An acceptor in a spherical valence band under uniaxial strain

The Luttinger parameters are γ₁ = 1 and γ₂ = γ₃ = 0.2. With spin-3/2 matrices J, in effective atomic units, H = 0.75p² − 0.2(p·J)² + J_z² − 1/r. Enclose E, the lowest level with F_z = L_z + J_z = 3/2 and even parity, in the 3D continuum.

Bounds are rounded outwards (lower ones down, upper ones up). Gaps and percentages come from the printed numbers.

The bands' inverse masses are 0.6 and 1.4. At p = 0 the states J_z = 3/2, 1/2, −1/2, −3/2 have energies 2.25, 0.25, 0.25 and 2.25, so the lowest edge is E₀ = 0.25. The kinetic energy is ½p·Gp for a 12×12 matrix G, whose symmetric choice has eigenvalues 0.2 (×4), 1.2 (×6) and 2 (×2). The momenta commute, so 0.4iε_abc J_c can be added to G_ab for free, which makes them 0.6 (×10) and 3 (×2).

The kinetic energy is at least 0.3p², and the sector's lowest Coulomb level has n = 1, so E ≥ −1/(2·0.6·1²) + 0.25 ≥ −0.58334. From above, the trial function e^(−λr) with nℓ, m, spin = 1s, 0, 3/2 has ⟨H⟩ = 0.5λ² − λ + 2.25, and λ = 1 gives E ≤ 1.75.

To prove E ≥ ε, show that H − ε has no negative eigenvalue. For a share t of the kinetic energy, write H − ε = [t(p² + λ²)/2 − 1/r] + W. The bracket is diagonal in the Sturmians, which are Coulomb functions with the common exponent λ and ⟨1/r⟩ = 1. Its entries are tλn − 1, with n = radial nodes + ℓ + 1, so only the first few are negative. W is a sum of squares ‖Xψ‖². Projecting each Xψ on a few Sturmians can only lower it, and leaves a finite matrix (Bazley–Fox).

Take t = 0.59, λ = 1.45 and ε = −0.37024, so that W = ½p·(G − 0.59)p + diag(2.0000025, 0.0000025, 0.0000025, 2.0000025). Drop the last term, which is positive. Let c₁ to c₁₀ be ψ's coefficients on (nℓ, m, spin) = (1s, 0, 3/2), (2s, 0, 3/2), (3s, 0, 3/2), (3d, 2, −1/2), (3d, 1, 1/2), (3d, 0, 3/2), (4s, 0, 3/2), (4d, 2, −1/2), (4d, 1, 1/2), (4d, 0, 3/2). The bracket is nonnegative on all others, and on these it gives
  −0.1445c₁² + 0.711c₂² + 1.5665c₃² + 1.5665c₄² + 1.5665c₅² + 1.5665c₆² + 2.422c₇² + 2.422c₈² + 2.422c₉² + 2.422c₁₀².
Projected on n ≤ 3, the term in p·(G − t)p adds
  0.2675(c₁ + (√2/3)c₂ − (√3/3)c₃ + (80√3/123)c₄ − (80√3/123)c₅ + (40√6/123)c₆ − (1/3)c₇ + (40√2/123)c₈ − (40√2/123)c₉ + (40/123)c₁₀)²
  + 0.2973(c₂ − (√2/2)c₇ + (40/41)c₈ − (40/41)c₉ + (20√2/41)c₁₀)²
  + 0.01719(c₄ − (40/81)c₅ + (20√2/81)c₆ + (√6/6)c₈ − (20√6/243)c₉ + (20√3/243)c₁₀)²
  + 0.01300(c₅ − (20√2/121)c₆ + (√6/6)c₉ − 0.09543c₁₀)²
  + 0.01014(c₆ + (√6/6)c₁₀)²
  + 0.01432(c₈ − (40/81)c₉ + (20√2/81)c₁₀)²
  + 0.01083(c₉ − (20√2/121)c₁₀)²
  + 0.008448(c₁₀)².
The sum has the diagonal 0.123, 1.07, 1.66, 1.92, 1.92, 1.75, 2.60, 2.78, 2.78, 2.60. Eliminating c₁₀ down to c₁ gives the pivots 2.60, 2.76, 2.72, 2.55, 1.74, 1.87, 1.83, 1.62, 0.951, 0.015. With no negative pivots, E ≥ −0.37024.

Now every square is projected on n ≤ N + 1 and ℓ ≤ max ℓ + 1. The upper bound is Rayleigh–Ritz's on n ≤ N, with its own λ, and both are checked in interval arithmetic.
N | max ℓ | functions | λ | t | lower | upper | gap/binding | seconds, given λ
1 | 0 | 1 | 0.75 | 0.596 | 0.08 | 1.8 | 27 | 0.2
2 | 1 | 2 | 0.6 | 0.59 | 0.14 | 1.8 | 26 | 0.2
3 | 2 | 6 | 0.5 | 0.58 | 0.1774 | 0.1870 | 0.15 | 0.1
5 | 4 | 18 | 0.5 | 0.51 | 0.18536 | 0.18576 | 0.0062 | 0.2
7 | 5 | 34 | 0.5 | 0.51 | 0.185609 | 0.185679 | 0.0011 | 0.2
10 | 6 | 74 | 0.5 | 0.51 | 0.1856417 | 0.1856497 | 1.2e-4 | 0.3
14 | 7 | 122 | 0.5 | 0.51 | 0.1856465 | 0.18564880 | 3.6e-5 | 0.3
20 | 8 | 242 | 0.5 | 0.51 | 0.18564771 | 0.18564830 | 9.2e-6 | 0.4
28 | 10 | 442 | 0.5 | 0.51 | 0.18564806 | 0.18564828 | 3.4e-6 | 0.9
36 | 12 | 698 | 0.5 | 0.51 | 0.185648175 | 0.185648274 | 1.5e-6 | 3
The binding energy obeys 0.064351726 ≤ E₀ − E ≤ 0.064351825, and relative gaps use its lower end. The earlier lower bounds fall short of the best upper one by 1190% (heaviest mass) and 864% (the worked projection).

Keeping only the lowest angular momenta, at N = 14 and the same λ, with t searched afresh:
max ℓ | its weight in ψ at N = 36 (uncertified) | lower | upper
0 | 2.8e-4 | none found | 1.7500
2 | 0.9877 | 0.1785 | 0.1868
4 | 0.0118 | 0.185573 | 0.185671

The best Ritz function's moments (uncertified), with the first trial's in brackets, are ⟨1/r⟩ ≈ 0.130 (1.00), ⟨r⟩ ≈ 9.00 (1.50), ⟨p²⟩ ≈ 0.155 (1.00), ⟨J_z⟩ ≈ −0.499 (1.50) and ⟨J_z²⟩ ≈ 0.251 (2.25).

Other levels, bounded the same way:
sector | level | lower | upper | level − E ≥ | ≤
F_z = 1/2, even | 1 | −0.294787 | −0.294730 | −0.480436 | −0.480378
F_z = 3/2, odd | 1 | 0.108342 | 0.108344 | −0.077307 | −0.077304
F_z = 1/2, odd | 1 | 0.108172 | 0.108174 | −0.077477 | −0.077474

Varying the coefficient of J_z²:
coefficient of J_z² | E₀ | binding at least | at most
0 | 0 | 0.585404 | 0.585440
0.5 | 0.125 | 0.065615 | 0.065619
1 | 0.25 | 0.064351 | 0.064352
2 | 0.5 | 0.063950 | 0.063952
4 | 1 | 0.063772 | 0.063774